Four charged spinless bosons on a sphere around a monopole

Four charged spinless bosons move on a continuous sphere of radius R = 1 bohr, pierced evenly by one flux quantum (all Landau levels, no Zeeman term). In units of R and ħ²/mR², and with kinetic momenta π, H = Σ½πᵢ² + ΣV over six pairs, with V = 1/r along the chord r. E is the lowest level with L = 3.

Bounds are rounded outwards (lower ones down, upper ones up). Gaps come from the printed numbers.

Shells l = 1/2, 3/2, 5/2, 7/2, … have energies 0.25, 1.75, 4.25, 7.75, … This symmetry first occurs in the configuration (1/2)³(3/2), and has 1, 1, 1, 1, 3, 1, 4, … multiplets at kinetic energies 2.5, 4, 5, 5.5, 6.5, 7, 8, … So r ≤ 2 gives E ≥ 2.5 + 6 × 0.5 = 5.5.

In Legendre polynomials 1/r = ΣPₖ and r = 4/3 − (4/5)P₁ − (4/21)P₂ − … By exchange symmetry and angular momentum J, that state and the first of some other symmetries have these numbers of pairs.
pair | J | ⟨1/r⟩ = ⟨P₀⟩ + ⟨P₁⟩ + … | ⟨r⟩ | L = 3 | L = 1 | L = 0 | L = 2
(1/2)², symmetric | 1 | 1 + 1/9 = 10/9 | 56/45 | 3 | 3 | 3 | 6
(1/2)(3/2), symmetric | 1 | 1 − 2/9 + 1/5 = 44/45 | 464/315 | 0 | 5/2 | 3 | 0
(1/2)(3/2), symmetric | 2 | 1 + 2/5 + 1/25 = 36/25 | 176/175 | 3 | 1/2 | 0 | 0
For L = 3, first order is 2.5 + 1 × (3.3333 + 4.3200), so E ≤ 10.154. Bazley's V ≥ Π(ΠV⁻¹Π)⁻¹Π, with Π projecting on this configuration, puts 1/⟨r⟩ for ⟨1/r⟩, giving 2.5 + 1 × (2.4107 + 2.9830) ≈ 7.894, but the untouched levels start at 4, so only that much is proved.

Projecting V + c on all products under a kinetic cut leaves the others above cut − 6c. For example 1/(V + 3.1) ≈ 0.252 − 0.0439P₁ − 0.0309P₂ − 0.0231P₃ − … Against Rayleigh–Ritz there, relative to the Coulomb shift 6.35:
cut | multiplets | c | lower | upper | gap | time
6.5 | 4 | 0 | 6.500 | 9.239 | 43% | 8 ms
9 | 13 | 0 | 8.332 | 9.012 | 11% | 20 ms
12 | 28 | 0.5 | 8.490 | 8.936 | 7.0% | 40 ms
16 | 64 | 1.1 | 8.581 | 8.893 | 4.9% | 90 ms
21 | 130 | 2 | 8.649 | 8.863 | 3.4% | 0.26 s
28 | 267 | 3.1 | 8.685 | 8.850 | 2.6% | 2.2 s
At the last cut c = 0 would give 8.613. Altogether 8.685 ≤ E ≤ 8.850. In the trial state's main configurations, the projected (and trial) state has weight 0.730 (0.698) in (1/2)³(3/2), 0.182 (0.195) in (1/2)²(3/2)², 0.034 (0.038) in (1/2)³(5/2), 0.021 (0.026) in (1/2)²(3/2)(5/2) and 0.012 (0.012) in (1/2)(3/2)³, and its pairs average P₁ ≈ 0.009 (−0.003), P₂ ≈ −0.032 (−0.038) and P₃ ≈ −0.016 (−0.020).

The same method encloses those other symmetries' lowest levels.
symmetry | first in | first order | lowest level | against E
L = 1 | (1/2)³(3/2) | 2.5 + 1 × (3.3333 + 2.4444 + 0.7200) ≈ 8.998 | [8.14, 8.36] | 0.325 to 0.710 below
L = 0 | (1/2)³(3/2) | 2.5 + 1 × (3.3333 + 2.9333) ≈ 8.767 | [8.04, 8.28] | 0.405 to 0.810 below
L = 2 | (1/2)⁴ | 1 + 1 × (6.6667) ≈ 7.667 | [6.49, 6.62] | 2.065 to 2.360 below